Two-sided bounds for a Dirac particle in a Woods–Saxon well

In the continuum in three dimensions (ħ = c = 1, unit mass), the radial Dirac equations are G′ + κG/r = (1 + E − V)F and F′ − κF/r = (1 − E + V)G, with V = −0.8/(1 + e^(r − 10)). Bound the lowest level above −1 for κ = −1 (1s1/2), κ = −2 (2p3/2) and κ = 1 (2p1/2). Errors are relative to the binding energy 1 − E.

Bounds are rounded outwards (lower ones down, upper ones up). Errors come from the printed numbers.

Eliminating F shows that Q = ∫[(G′ + κG/r)²/(1 + E − V) + (1 − E + V)G²] dr vanishes on an eigenfunction. Its denominator is positive for E > −1, as V ≤ 0. Completing the square with any guess y(r) for −F/G gives Q ≥ ∫(1 + y²)(L − E)G² dr, where L = V + (1 − y² + y′ − 2κy/r)/(1 + y²). So E ≥ inf L. Since Q falls as E rises, any G with Q < 0 at a trial energy under 1 puts a level below it (Talman's minimax). Averages are taken in G². From a simple start, and with coefficients from convex optimization, each step adds the term that does best and can be rounded and proved in interval arithmetic, with near ties going to the shorter formula. A few of the others, picked by rank, are compared with it, using unrounded and uncertified optima. The tables give L at a few radii, the lower bound's error, and the time to round and prove it. Errors are measured from the middle of a validated node count's interval.

Take κ = −1 (1s1/2).
1. With y = 0.09, L = V + (0.9919 + 0.18/r)/1.0081 ≥ 0.224, tightest at r ≈ 5.2.
2. Adding r/√(400 + r²) removes 46% of the error. That gain would be 94% as large with r e^(−0.5r) and 27% with 1/(2 + r). The constant drops out. With y = 0.4r/√(400 + r²), y′ + 2y/r = 0.8(600 + r²)/(400 + r²)^(3/2) and L ≥ 0.242, tightest at r ≈ 5.5.
3. Adding r/√(25 + r²) removes 38% of the error. That gain would be 89% as large with r/(100 + r²) and under 1% with e^(−5r). With y = 0.9r/√(400 + r²) − 0.14r/√(25 + r²), y′ + 2y/r = 1.8(600 + r²)/(400 + r²)^(3/2) − 0.14(75 + 2r²)/(25 + r²)^(3/2) and L ≥ 0.25, tightest at r ≈ 0 and 6.2.
A node count gives 0.26294 < E < 0.26295.
step | L(1) | L(2.7) | L(4.6) | L(6.5) | L(9) | error | time
1 | 0.363 | 0.251 | 0.226 | 0.235 | 0.419 | 5.3% | 30 ms
2 | 0.259 | 0.254 | 0.245 | 0.248 | 0.413 | 2.8% | 60 ms
3 | 0.253 | 0.259 | 0.257 | 0.251 | 0.381 | 1.8% | 0.2 s
G = r e^(−0.37r) has ⟨V⟩ ≈ −0.77169 and ⟨0.37²/(1.295 − V)⟩ ≈ 0.06646, whose sum is below −0.705, so E ≤ 0.295 (4.3%). G = r e^(−0.0334r²) has ⟨V⟩ ≈ −0.784362 and ⟨(0.0668r)²/(1.2655 − V)⟩ ≈ 0.049764, whose sum is below −0.7345, so E ≤ 0.2655 (0.35%). The Schrödinger equation gives about 0.262947099, rest mass included, which none of these bounds excludes.

Take κ = −2 (2p3/2).
1. With y = 0.16, L = V + (0.9744 + 0.64/r)/1.0256 ≥ 0.268, tightest at r ≈ 6.1.
2. Adding r/√(400 + r²) removes 45% of the error. That gain would be 94% as large with r e^(−0.5r). The constant drops out. With y = 0.6r/√(400 + r²), y′ + 4y/r = 2.4(500 + r²)/(400 + r²)^(3/2) and L ≥ 0.292, tightest at r ≈ 6.4.
A node count gives 0.32122 < E < 0.32123.
step | L(2) | L(3.9) | L(5.6) | L(7.3) | L(9) | error | time
1 | 0.462 | 0.312 | 0.271 | 0.286 | 0.435 | 7.8% | 30 ms
2 | 0.342 | 0.320 | 0.297 | 0.301 | 0.425 | 4.3% | 50 ms
G = r² e^(−0.49r) has ⟨V⟩ ≈ −0.75511 and ⟨0.49²/(1.359 − V)⟩ ≈ 0.11406, whose sum is below −0.641, so E ≤ 0.359 (5.6%). G = r² e^(−0.0394r²) has ⟨V⟩ ≈ −0.771399 and ⟨(0.0788r)²/(1.3245 − V)⟩ ≈ 0.095874, whose sum is below −0.6755, so E ≤ 0.3245 (0.48%).

Take κ = 1 (2p1/2).
1. With y = −1.4/r + 0.15, y′ − 2y/r = 4.2/r² − 0.3/r and L ≥ 0.266, tightest at r ≈ 6.2.
2. Adding r/(400 + r²) removes 68% of the error. That gain would be 99% as large with e^(−0.1r). With y = −0.6/r − 0.4 + 31.7r/(400 + r²), y′ − 2y/r = 1.8/r² + 0.8/r − 31.7(400 + 3r²)/(400 + r²)² and L ≥ 0.302, tightest at r ≈ 3.2 and 6.7.
3. Adding r/(100 + r²) removes 45% of the error. That gain would be 96% as large with r e^(−0.5r). With y = −1.4/r + 0.05 + 44r/(400 + r²) − 10.9r/(100 + r²), y′ − 2y/r = 4.2/r² − 0.1/r − 44(400 + 3r²)/(400 + r²)² + 10.9(100 + 3r²)/(100 + r²)² and L ≥ 0.3097, tightest at r ≈ 3.4 and 6.9.
A node count gives 0.31902 < E < 0.31903.
step | L(2) | L(3.8) | L(5.5) | L(7.3) | L(9) | error | time
1 | 0.427 | 0.313 | 0.271 | 0.285 | 0.434 | 7.8% | 60 ms
2 | 0.339 | 0.305 | 0.307 | 0.306 | 0.406 | 2.5% | 0.1 s
3 | 0.3263 | 0.3102 | 0.3133 | 0.3115 | 0.3868 | 1.4% | 0.3 s
G = r² e^(−0.48r) has ⟨V⟩ ≈ −0.75074 and ⟨(3/r − 0.48)²/(1.357 − V)⟩ ≈ 0.10729, whose sum is below −0.643, so E ≤ 0.357 (5.6%). G = r² e^(−0.0388r²) has ⟨V⟩ ≈ −0.770056 and ⟨(3/r − 0.0776r)²/(1.3223 − V)⟩ ≈ 0.092345, whose sum is below −0.6777, so E ≤ 0.3223 (0.48%).

Without the node counts, the best bounds above put E(−2) − E(−1) between 0.026 and 0.075, and E(1) − E(−2) between −0.015 and 0.031, which leaves the sign of this spin–orbit splitting open.